Magnetization steps of spins 1/2 on a ring of 10 with a dangling site on each vertex

All 20 sites have spin s = 1/2. H = Σ J Sᵢ·Sⱼ over 20 bonds:
J = 1 on the path 1–2–…–10, 1–10, 1–11, 2–12, 3–13, 4–14, 5–15, 6–16, 7–17, 8–18, 9–19, 10–20
Bound the lowest energy E(S) of each total spin. With M the total Sᶻ, which M are provably the ground state's in H − hM?

Bounds on E(S) are rounded outwards (lower ones down, upper ones up), and the largest ε is rounded up. Gaps, steps and percentages come from the printed numbers.

The polarized state has E(10) = 20×0.25 = 5. A magnon Σ uᵢS⁻ᵢ lowers this by ε if εuᵢ = Σⱼ J sⱼ(uᵢ − uⱼ). Here Σⱼ J sⱼ is 1.5 on {1…10} and 0.5 on {11…20}, which leads to ε(ε − 1)(ε² − 3ε + 1)(ε⁴ − (7/2)ε³ + (7/2)ε² − ε + 1/16)²(ε⁴ − (9/2)ε³ + 6ε² − (5/2)ε + 5/16)² = 0. The largest ε is the top root of ε² − 3ε + 1, just under 2.6181. Magnons are bosons whose hard cores and SᶻSᶻ repulsion (J > 0) only raise the energy, so E(10 − k) ≥ 5 − 2.6181k, and ε is the saturation field.

For S = 6, split H − M into solvable pieces and their symmetry images, whose minima add up to a lower bound. S(A) sums the spins on the sites A, and a ⊗ b → c gives the sizes of two spins and of their sum. M′ is a piece's own M:
  S₁·S₁₁ − M′ is least at 1/2 ⊗ 1/2 → 0: −0.75 − 1×0 = −0.75; likewise S₂·S₁₂, S₃·S₁₃, S₄·S₁₄, S₅·S₁₅, S₆·S₁₆, S₇·S₁₇, S₈·S₁₈, S₉·S₁₉ and S₁₀·S₂₀
  0.5 S₁·S(2,10) is least at 1/2 ⊗ 1 → 1/2: 0.5×(−1) = −0.5 [10 images]
Bonds in several pieces get their full J: 2×0.5 = 1 on 1–2 (and bonds equivalent by symmetry). The pieces' fields total 1 on every site. The sum is −10×0.75 − 10×0.5 = −12.5, so at M = S, E(S) ≥ −12.5 + S.

A moment bound minimizes ⟨H⟩ requiring only ⟨O†O⟩ ≥ 0 for spin polynomials O of a given degree (at degree 3, scalars and vectors on connected sites), and that S² acts as S(S+1) in the moments used. From degree 2 it also uses two facts about a sector's lowest state: ⟨[H, Sᵢ·Sⱼ×Sₖ]⟩ = 0, and ⟨[O, [H, O]]⟩ ≥ 0 for O = Σ c Sᵢ·Sⱼ. At S = 6 the sizes are 16 (<0.1 s), 817 (3 s) and 1070 (5 s) moments. Certified bounds on E(S), with the pieces retuned for each S:
S | multiplets | magnons ≥ | pieces ≥ | degree 1 ≥ | degree 2 ≥ | degree 3 ≥ | trial ≤
9 | 19 | 2.381 | 2.000 | −8.871 | 2.381 | 2.381 | 2.382
8 | 170 | −0.237 | −1.000 | −10.373 | −0.175 | −0.141 | −0.123
7 | 950 | −2.855 | −4.000 | −11.593 | −2.529 | −2.411 | −2.369
6 | 3705 | −5.473 | −6.500 | −12.568 | −4.374 | −4.272 | −4.198
5 | 10,659 | −8.091 | −7.500 | −13.336 | −5.720 | −5.613 | −5.509
4 | 23,256 | −10.709 | −8.000 | −13.929 | −6.674 | −6.559 | −6.411
3 | 38,760 | −13.327 | −8.500 | −14.376 | −7.391 | −7.273 | −7.113
2 | 48,450 | −15.945 | −9.000 | −14.694 | −7.936 | −7.825 | −7.688
1 | 41,990 | −18.563 | −9.500 | −14.900 | −8.355 | −8.269 | −8.171
0 | 16,796 | −21.181 | −10.000 | −15.001 | −8.607 | −8.597 | −8.594

Relative to the spectrum's width, about 5 + 8.594 = 13.594, the worst gaps to the trial energies are 93% for magnons (at S = 0), 17% for pieces (at S = 6), 83% for degree 1 (at S = 9), 2.0% for degree 2 (at S = 3) and 1.2% for degree 3 (at S = 3).

M = S is lowest wherever its trial energy − hS is below the lower bound − hS′ of every other spin S′. That proves these steps below saturation:
  M = 0 between h = 0 and −8.269 + 8.594 = 0.325
  M = 5 between h = −5.509 + 6.559 = 1.05 and −4.272 + 5.509 = 1.237
  M = 6 between h = −4.198 + 5.613 = 1.415 and −2.411 + 4.198 = 1.787
  M = 7 between h = −2.369 + 4.272 = 1.903 and −0.141 + 2.369 = 2.228
  M = 8 between h = −0.123 + 2.411 = 2.288 and 2.381 + 0.123 = 2.504
  M = 9 between h = 2.382 + 0.141 = 2.523 and 5 − 2.382 = 2.618
The widest of these, at 3/5 of the full M, spans 14% of the saturation field. The table leaves M = 1, 2, 3 and 4 undecided. The graph is bipartite, so Lieb–Mattis gives S = 0 at h = 0 without any numerics.